Building a superpotential for a sum of two powers in four dimensions, one function at a time

In the continuum in four dimensions, H = −∇² + V(r) (ħ = 1, mass ½), with V(r) = √r − 15/r. Bound the lowest level E with ℓ = 0 and with ℓ = 2 by factorizing H. Errors are relative to the kinetic energy.

Bounds are rounded outwards (lower ones down, upper ones up). Errors come from the printed numbers, unless stated otherwise; those marked "under" are worst cases, rounded up.

For ℓ = 0 and any φ(r), let A = d/dr − 3/(2r) + φ. On reduced radial functions H = A†A + L, where L = V + φ′ + 3φ/r − φ², so E ≥ inf L (Barta), as A†A ≥ 0. If the solution of Au = 0 has a finite norm and energy, it gives the upper bound ⟨L⟩. Maximizing inf L is a convex problem. Of 28 candidate terms, each step adds the one that does best and can be rounded and proved in interval arithmetic, with near ties going to the shorter formula. A few of the others, picked by rank, are compared with it, using unrounded and uncertified optima. The tables give each step's bounds, L at a few radii, and the time to round and prove the lower bound. Errors are measured from the middle of the node count's interval.

1. Alone, a constant leaves an error of 0.26%. Using 1/(1 + r) instead would make it 62 times as large, and using e^(−r) instead would make it 78 times as large. With φ = 5.03, L = 0.09/r − 25.3009 + √r ≥ −24.454, tightest at r ≈ 0.32. Here u = r^(3/2) exp(−5.03r).
2. Adding e^(−r) removes 98% of the error. That gain would be 98% as large with r/√(1 + r²), 86% with r e^(−r) and under 1% with 1/r. With φ = 5.0895 − 0.08665e^(−r), L = 0.2685/r − 25.90301025 + √r − 0.25995e^(−r)/r + 0.96866035e^(−r) − 0.0075082225e^(−2r) ≥ −24.3896, tightest at r ≈ 0.18 and 0.54. Here u = r^(3/2) exp(−5.0895r − 0.08665e^(−r)).
3. Adding r/(0.04 + r²) removes 50% of the error. That gain would be 82% as large with r/√(1 + r²), 32% with 1/(0.1 + r) and under 1% with 1/r. With φ = 5.0897 − 0.0887e^(−r) + 0.000505r/(0.04 + r²), L = 0.2691/r − 25.90504609 + √r + 0.00202/(0.04 + r²) − 0.005140597r/(0.04 + r²) − 0.2661e^(−r)/r + 0.99161278e^(−r) − 0.001010255025r²/(0.04 + r²)² + 0.000089587r e^(−r)/(0.04 + r²) − 0.00786769e^(−2r) ≥ −24.38881, tightest at r ≈ 0.22 and 0.48.
4. Adding r e^(−r²) removes 57% of the error. That gain would be 79% as large with r/(1 + r²). With φ = 5.097 − 0.0962e^(−r) + 0.000571r/(0.04 + r²) − 0.00659r e^(−r²), φ′ = 0.0962e^(−r) − 0.014275(1 + 5r)(5r − 1)/(1 + 25r²)² + 0.00659(2r² − 1)e^(−r²) and L ≥ −24.38836, tightest at r ≈ 0.061, 0.25 and 0.63.

A validated node count gives −24.3880157 < E < −24.3880156, with a kinetic energy near 25.3.
step | lower | error | upper | error | L(0.07) | L(0.2) | L(0.36) | L(0.6) | L(1) | time
1 | −24.454 | 0.26% | −24.38788 | 0.00054% | −23.751 | −24.404 | −24.451 | −24.376 | −24.211 | 6 ms
2 | −24.3896 | 0.0063% | −24.38801511 | 2.1×10⁻⁶% | −24.3686 | −24.3894 | −24.3888 | −24.3893 | −24.3748 | 30 ms
3 | −24.38881 | 0.0031% | −24.38801507 | 2.3×10⁻⁶% | −24.38823 | −24.38880 | −24.38867 | −24.38837 | −24.3740 | 60 ms
4 | −24.38836 | 0.0014% | −24.38801559 | under 5×10⁻⁷% | −24.38819 | −24.38819 | −24.38814 | −24.38834 | −24.38440 | 0.1 s

Refitting without one term multiplies the final unrounded error by 1600 (a constant), 29 (e^(−r)), 3.4 (r/(0.04 + r²)) and 2.4 (r e^(−r²)). At step 4 the dual optimum (uncertified), the lowest-energy distribution that these terms can't rule out, puts probabilities 0.020, 0.596 and 0.384 at r ≈ 0.0632, 0.244 and 0.658. Its ⟨r⟩ ≈ 0.399 and ⟨V⟩ ≈ −49.5 compare with the true 0.397 and −49.7.

For ℓ = 2, L = V + φ′ + 7φ/r − φ².

1. Alone, a constant leaves an error of 1.2%. Using 1/(5 + r) instead would make it 6.5 times as large, and using e^(−0.2r) instead would make it 8.2 times as large. With φ = 2.28, L = 0.96/r − 5.1984 + √r ≥ −3.335, tightest at r ≈ 1.5. Here u = r^(7/2) exp(−2.28r).
2. Adding e^(−0.2r) removes 99% of the error. That gain would be 99% as large with r/√(25 + r²). With φ = 2.59 − 0.4291e^(−0.2r), L = 3.13/r − 6.7081 + √r − 3.0037e^(−0.2r)/r + 2.308558e^(−0.2r) − 0.18412681e^(−0.4r) ≥ −3.27128, tightest at r ≈ 1.2 and 2.6. Here u = r^(7/2) exp(−2.59r − 2.1455e^(−0.2r)).
3. Adding r/√(25 + r²) removes 84% of the error. That gain would be 82% as large with r e^(−r). With φ = 3.04 − 0.8881e^(−0.2r) − 0.38376r/√(25 + r²), L = 6.28/r − 9.2416 + √r − 6.2167e^(−0.2r)/r + 5.577268e^(−0.2r) − 3.07008/√(25 + r²) + 2.3332608r/√(25 + r²) − 0.78872161e^(−0.4r) − 0.681634512r e^(−0.2r)/√(25 + r²) − 0.1472717376r²/(25 + r²) + 0.38376r²/(25 + r²)^(3/2) ≥ −3.27055, tightest at r ≈ 0.94 and 2.0.

A validated node count gives −3.27041489 < E < −3.27041487, with a kinetic energy near 5.22.
step | lower | error | upper | error | L(0.6) | L(1.1) | L(1.7) | L(2.4) | L(4) | time
1 | −3.335 | 1.2% | −3.2690 | 0.027% | −2.824 | −3.277 | −3.330 | −3.249 | −2.958 | 7 ms
2 | −3.27128 | 0.017% | −3.27041411 | 0.000015% | −3.2542 | −3.27115 | −3.27082 | −3.27118 | −3.26288 | 30 ms
3 | −3.27055 | 0.0026% | −3.270414862 | under 6×10⁻⁷% | −3.26839 | −3.27049 | −3.27051 | −3.27046 | −3.27045 | 70 ms

At step 3 the dual optimum (uncertified), the lowest-energy distribution that these terms can't rule out, puts probabilities 0.287, 0.703 and 0.010 at r ≈ 0.947, 2.02 and 4.30. Its ⟨r⟩ ≈ 1.73 and ⟨V⟩ ≈ −8.50 compare with the true 1.74 and −8.49.

These factorizations alone put the excitation energy between 21.11746 and 21.11795.